From DQG towards DQG+T1+T2, one inequality at a time: NPO, (8e, 6o)

The model geometry is linear, with these bond lengths in Å: P–N 1.49; P–O 1.48. H is the Coulomb Hamiltonian of 8 electrons in the 6 natural orbitals of a ¹A₁ CASSCF/cc-pVDZ solution, with 11 inner orbitals (9 a₁, 1 b₁, 1 b₂) kept full. This finite model is defined by its integrals in double precision, and its lower bounds say nothing about the continuum.

Orbitals (C2v labels; main atomic weights):
1 (b₁), 2 (b₂): π(P–O); O 2p 75%, P 3p 24%
3 (b₁), 4 (b₂): π(P–N); N 2p 63%, P 3p 23%
5 (b₁), 6 (b₂): π*(P–N, P–O); P 3p 53%, N 2p 35%

The determinant Φ with occupations |222200⟩ lies at −469.9257 hartree. E is H's lowest singlet eigenvalue, in millihartree (mEh) from there, and −E will be called the correlation energy. Starting from the DQG lower bound, how much does each short violated inequality of type T1 or T2 buy?

Energy bounds are rounded outwards (lower ones down, upper ones up). The gaps and percentages that follow come from the printed numbers.

⟨H⟩ is linear in the one- and two-electron density matrices (the moments), so its minimum under conditions that every state obeys is a lower bound, here certified in interval arithmetic. The minimizing moments are called the optimum. With annihilators a, occupations n = a†a and their total N, ⟨B†B⟩ ≥ 0 for any linear combination B of monomials aa (D), a†a† (Q) or a†a (G). For aaa (T1) or a†aa (T2), the three-electron terms cancel in ⟨B†B + BB†⟩ ≥ 0. The moments are spin-invariant, and obey the sum rules ⟨X(N − 8)⟩ = ⟨XS_z⟩ = 0 for X = 1 or a†a.

Full CI (57 ¹A₁ functions) gives a state Ψ with the leading weights |222200⟩ 0.926, |221111⟩ 0.026, |220220⟩ 0.018, |222002⟩ 0.018, |112211⟩ 0.0041, |022220⟩ 0.0017 and occupations 1.991, 1.991, 1.933, 1.933, 0.076, 0.076. Ψ proves E ≤ −84.489 and is numerically exact, so a lower bound's gap to that is its own slack. DQG gives E ≥ −88.03, a gap of 4.2% of the correlation energy, and DQG+T1+T2 gives E ≥ −85.169 (0.80%, in 0.5 s). Each step below finds a few monomials that expose a violation in the last optimum, imposes the condition on all their combinations (a small block of its matrix), and minimizes again. Progress is given as a share of the way from DQG to DQG+T1+T2. Moments are uncertified, and those of the DQG optimum include the occupations 1.988, 1.988, 1.926, 1.926, 0.085, 0.085.

Step 1. The optimum violates T2 on orbitals 3, 4 [π(P–N)] and 5, 6 [π*(P–N, P–O)]. Take B₁ = a†₆↓a₅↑a₄↑ and B₂ = a†₄↓a₄↑a₃↑ (braces are anticommutators).
rounded mean of | Ψ | DQG
{B₁†, B₁} = n₄↑n₅↑(1−n₆↓) + (1−n₄↑)(1−n₅↑)n₆↓ = n₆↓ + n₄↑n₅↑ − n₄↑n₆↓ − n₅↑n₆↓ | 0.0384 | 0.0411
{B₂†, B₂} = n₃↑n₄↑(1−n₄↓) + (1−n₃↑)(1−n₄↑)n₄↓ | 0.0091 | 0.0092
{B₁†, B₂} = −[n₄↑ + (1−n₄↑)]a†₄↓a†₅↑a₆↓a₃↑ = −a†₄↓a†₅↑a₆↓a₃↑ | −0.0175 | −0.0202
In the last column the cross term's size exceeds the Cauchy–Schwarz limit √(0.0411×0.0092) = 0.0194. For B = B₁ + 2B₂, ⟨B†B + BB†⟩ = 0.0411 + 4×0.0092 − 4×0.0202 = −0.0029, against 0.0048 in Ψ. Then E ≥ −88.02, up by 0.01, and 0.3% of the way.

Step 2. The optimum violates T2 on orbitals 3, 4 [π(P–N)] and 5, 6 [π*(P–N, P–O)]. Take B₁ = a†₅↓a₆↑a₃↑, B₂ = a†₃↓a₄↑a₃↑ and B₃ = a†₆↓a₅↑a₃↑.
rounded mean of | Ψ | after step 1
{B₁†, B₁} = n₃↑(1−n₅↓)n₆↑ + (1−n₃↑)n₅↓(1−n₆↑) = n₅↓ − n₃↑n₅↓ + n₃↑n₆↑ − n₅↓n₆↑ | 0.0384 | 0.0435
{B₂†, B₂} = n₃↑(1−n₃↓)n₄↑ + (1−n₃↑)n₃↓(1−n₄↑) | 0.0091 | 0.0093
{B₃†, B₃} = n₃↑n₅↑(1−n₆↓) + (1−n₃↑)(1−n₅↑)n₆↓ | 0.0035 | 0.0031
{B₁†, B₂} = [n₃↑ + (1−n₃↑)]a†₃↓a†₆↑a₅↓a₄↑ = a†₃↓a†₆↑a₅↓a₄↑ | 0.0175 | 0.0204
{B₁†, B₃} = −[n₃↑ + (1−n₃↑)]a†₆↑a†₆↓a₅↓a₅↑ = −a†₆↑a†₆↓a₅↓a₅↑ | −0.0047 | −0.0015
{B₂†, B₃} = [n₃↑ + (1−n₃↑)]a†₄↑a†₆↓a₅↑a₃↓ = a†₄↑a†₆↓a₅↑a₃↓ | −0.0021 | −0.0031
For B = B₁ − 2B₂ − B₃, the last column gives ⟨B†B + BB†⟩ = 0.0435 + 4×0.0093 + 0.0031 − 4×0.0204 + 2×0.0015 − 4×0.0031 = −0.0072, against 0.0093 in Ψ. Then E ≥ −87.92, up by 0.10, and 3.8% of the way.

Step 3. The optimum violates T2 on orbitals 3, 4 [π(P–N)] and 5 [π*(P–N, P–O)]. Take B₁ = a†₄↓a₄↑a₃↑ and B₂ = a†₅↓a₅↑a₃↑.
rounded mean of | Ψ | after step 2
{B₁†, B₁} = n₃↑n₄↑(1−n₄↓) + (1−n₃↑)(1−n₄↑)n₄↓ = n₄↓ + n₃↑n₄↑ − n₃↑n₄↓ − n₄↑n₄↓ | 0.0091 | 0.0090
{B₂†, B₂} = n₃↑n₅↑(1−n₅↓) + (1−n₃↑)(1−n₅↑)n₅↓ | 0.0037 | 0.0016
{B₁†, B₂} = [n₃↑ + (1−n₃↑)]a†₄↑a†₅↓a₅↑a₄↓ = a†₄↑a†₅↓a₅↑a₄↓ | 0.0033 | 0.0047
In the last column the cross term's size exceeds the Cauchy–Schwarz limit √(0.0090×0.0016) = 0.0038. For B = B₁ − 2B₂, ⟨B†B + BB†⟩ = 0.0090 + 4×0.0016 − 4×0.0047 = −0.0034, against 0.0107 in Ψ. Then E ≥ −87.92, with no visible gain.

Step 4. The optimum violates T2 on orbitals 3, 4 [π(P–N)] and 6 [π*(P–N, P–O)]. Take B₁ = a†₃↓a₆↓a₄↑ and B₂ = a†₃↑a₆↑a₄↑.
rounded mean of | Ψ | after step 3
{B₁†, B₁} = (1−n₃↓)n₄↑n₆↓ + n₃↓(1−n₄↑)(1−n₆↓) = n₃↓ − n₃↓n₄↑ − n₃↓n₆↓ + n₄↑n₆↓ | 0.0096 | 0.0088
{B₂†, B₂} = (1−n₃↑)n₄↑n₆↑ + n₃↑(1−n₄↑)(1−n₆↑) | 0.0022 | 0.0016
{B₁†, B₂} = −[n₄↑ + (1−n₄↑)]a†₃↑a†₆↓a₆↑a₃↓ = −a†₃↑a†₆↓a₆↑a₃↓ | −0.0033 | −0.0045
In the last column the cross term's size exceeds the Cauchy–Schwarz limit √(0.0088×0.0016) = 0.0038. For B = B₁ + 2B₂, ⟨B†B + BB†⟩ = 0.0088 + 4×0.0016 − 4×0.0045 = −0.0028, against 0.0052 in Ψ. Then E ≥ −87.91, up by 0.01, and 4.2% of the way.

Step 5. The optimum violates T2 on orbitals 1 [π(P–O)], 3, 4 [π(P–N)] and 5 [π*(P–N, P–O)]. Take B₁ = a†₄↓a₄↑a₃↑, B₂ = a†₁↓a₃↑a₁↑ and B₃ = a†₅↓a₅↑a₃↑.
rounded mean of | Ψ | after step 4
{B₁†, B₁} = n₃↑n₄↑(1−n₄↓) + (1−n₃↑)(1−n₄↑)n₄↓ = n₄↓ + n₃↑n₄↑ − n₃↑n₄↓ − n₄↑n₄↓ | 0.0091 | 0.0092
{B₂†, B₂} = n₁↑(1−n₁↓)n₃↑ + (1−n₁↑)n₁↓(1−n₃↑) | 0.0023 | 0.0024
{B₃†, B₃} = n₃↑n₅↑(1−n₅↓) + (1−n₃↑)(1−n₅↑)n₅↓ | 0.0037 | 0.0022
{B₁†, B₂} = −[n₃↑ + (1−n₃↑)]a†₁↓a†₄↑a₄↓a₁↑ = −a†₁↓a†₄↑a₄↓a₁↑ | 0.0000 | 0.0002
{B₁†, B₃} = [n₃↑ + (1−n₃↑)]a†₄↑a†₅↓a₅↑a₄↓ = a†₄↑a†₅↓a₅↑a₄↓ | 0.0033 | 0.0045
{B₂†, B₃} = −[n₃↑ + (1−n₃↑)]a†₁↑a†₅↓a₅↑a₁↓ = −a†₁↑a†₅↓a₅↑a₁↓ | 0.0023 | 0.0020
For B = B₁ + B₂ − 2B₃, the last column gives ⟨B†B + BB†⟩ = 0.0092 + 0.0024 + 4×0.0022 + 2×0.0002 − 4×0.0045 − 4×0.0020 = −0.0052, against 0.0038 in Ψ. Then E ≥ −87.90, up by 0.01, and 4.5% of the way.

Step 6. The optimum violates T2 on orbitals 1, 2 [π(P–O)], 3, 4 [π(P–N)] and 5, 6 [π*(P–N, P–O)]. Take B₁ = a†₄↓a₆↑a₃↑, B₂ = a†₆↓a₆↑a₅↑ and B₃ = a†₂↓a₆↑a₁↑.
rounded mean of | Ψ | after step 5
{B₁†, B₁} = n₃↑(1−n₄↓)n₆↑ + (1−n₃↑)n₄↓(1−n₆↑) = n₄↓ − n₃↑n₄↓ + n₃↑n₆↑ − n₄↓n₆↑ | 0.03581 | 0.03969
{B₂†, B₂} = n₅↑n₆↑(1−n₆↓) + (1−n₅↑)(1−n₆↑)n₆↓ | 0.01086 | 0.01057
{B₃†, B₃} = n₁↑(1−n₂↓)n₆↑ + (1−n₁↑)n₂↓(1−n₆↑) | 0.00400 | 0.00582
{B₁†, B₂} = [n₆↑ + (1−n₆↑)]a†₃↑a†₆↓a₅↑a₄↓ = a†₃↑a†₆↓a₅↑a₄↓ | 0.01745 | 0.01979
{B₁†, B₃} = [n₆↑ + (1−n₆↑)]a†₂↓a†₃↑a₄↓a₁↑ = a†₂↓a†₃↑a₄↓a₁↑ | 0.00026 | −0.00033
{B₂†, B₃} = [n₆↑ + (1−n₆↑)]a†₂↓a†₅↑a₆↓a₁↑ = a†₂↓a†₅↑a₆↓a₁↑ | −0.00265 | −0.00299
For B = B₁ − 2B₂ − B₃, the last column gives ⟨B†B + BB†⟩ = 0.03969 + 4×0.01057 + 0.00582 − 4×0.01979 + 2×0.00033 − 4×0.00299 = −0.00267, against 0.00233 in Ψ. Then E ≥ −87.89, up by 0.01, and 4.9% of the way.

Step 7. The optimum violates T2 on orbitals 3, 4 [π(P–N)] and 5, 6 [π*(P–N, P–O)]. Take B₁ = a†₅↓a₆↑a₅↑, B₂ = a†₄↓a₆↑a₄↑ and B₃ = a†₄↓a₅↑a₃↑.
rounded mean of | Ψ | after step 6
{B₁†, B₁} = n₅↑(1−n₅↓)n₆↑ + (1−n₅↑)n₅↓(1−n₆↑) = n₅↓ − n₅↑n₅↓ + n₅↑n₆↑ − n₅↓n₆↑ | 0.01086 | 0.01063
{B₂†, B₂} = n₄↑(1−n₄↓)n₆↑ + (1−n₄↑)n₄↓(1−n₆↑) | 0.00167 | 0.00184
{B₃†, B₃} = n₃↑(1−n₄↓)n₅↑ + (1−n₃↑)n₄↓(1−n₅↑) | 0.00085 | 0.00083
{B₁†, B₂} = [n₆↑ + (1−n₆↑)]a†₄↓a†₅↑a₅↓a₄↑ = a†₄↓a†₅↑a₅↓a₄↑ | 0.00329 | 0.00445
{B₁†, B₃} = −[n₅↑ + (1−n₅↑)]a†₄↓a†₆↑a₅↓a₃↑ = −a†₄↓a†₆↑a₅↓a₃↑ | 0.00208 | 0.00201
{B₂†, B₃} = [(1−n₄↓) + n₄↓]a†₄↑a†₆↑a₅↑a₃↑ = a†₄↑a†₆↑a₅↑a₃↑ | 0.00086 | 0.00032
For B = B₁ − 2B₂ − B₃, the last column gives ⟨B†B + BB†⟩ = 0.01063 + 4×0.00184 + 0.00083 − 4×0.00445 − 2×0.00201 + 4×0.00032 = −0.00172, against 0.00451 in Ψ. Then E ≥ −87.89, with no visible gain.

Step 8. The optimum violates T2 on orbitals 3, 4 [π(P–N)] and 5, 6 [π*(P–N, P–O)]. Take B₁ = a†₆↓a₅↑a₄↑, B₂ = a†₄↓a₄↑a₃↑ and B₃ = a†₅↓a₆↑a₄↑.
rounded mean of | Ψ | after step 7
{B₁†, B₁} = n₄↑n₅↑(1−n₆↓) + (1−n₄↑)(1−n₅↑)n₆↓ = n₆↓ + n₄↑n₅↑ − n₄↑n₆↓ − n₅↑n₆↓ | 0.03842 | 0.04127
{B₂†, B₂} = n₃↑n₄↑(1−n₄↓) + (1−n₃↑)(1−n₄↑)n₄↓ | 0.00910 | 0.00933
{B₃†, B₃} = n₄↑(1−n₅↓)n₆↑ + (1−n₄↑)n₅↓(1−n₆↑) | 0.00346 | 0.00243
{B₁†, B₂} = −[n₄↑ + (1−n₄↑)]a†₄↓a†₅↑a₆↓a₃↑ = −a†₄↓a†₅↑a₆↓a₃↑ | −0.01745 | −0.01962
{B₁†, B₃} = −[n₄↑ + (1−n₄↑)]a†₅↑a†₅↓a₆↓a₆↑ = −a†₅↑a†₅↓a₆↓a₆↑ | −0.00467 | −0.00220
{B₂†, B₃} = −[n₄↑ + (1−n₄↑)]a†₃↑a†₅↓a₆↑a₄↓ = −a†₃↑a†₅↓a₆↑a₄↓ | 0.00208 | 0.00190
For B = 2B₁ + 4B₂ − B₃, the last column gives ⟨B†B + BB†⟩ = 4×0.04127 + 16×0.00933 + 0.00243 − 16×0.01962 + 4×0.00220 − 8×0.00190 = −0.00353, against 0.02558 in Ψ. Then E ≥ −87.87, up by 0.02, and 5.6% of the way.

Some later steps, taken in the same way:
step | type | the block's lowest eigenvalue | E ≥ | of the way | gap over −E
10 | T2 | −0.00039 | −87.85 | 6.3% | 4.0%
15 | T2 | −0.00034 | −87.82 | 7.3% | 3.9%
20 | T2 | −0.00025 | −87.80 | 8.0% | 3.9%
30 | T2 | −0.00013 | −87.78 | 8.7% | 3.9%
36 | T2 | −0.000003 | −87.77 | 9.1% | 3.9%

At step 10, withdrawing the block of step 1, 2, 3, 4, 5, 6, 7 or 8 would cost under 0.01, under 0.01, under 0.01, under 0.01, under 0.01, under 0.01, under 0.01 or 0.03 mEh. After step 36 the search finds nothing more to add. After step 36, the whole matrices still have an eigenvalue of −0.0023 in T1 and −0.0042 in T2.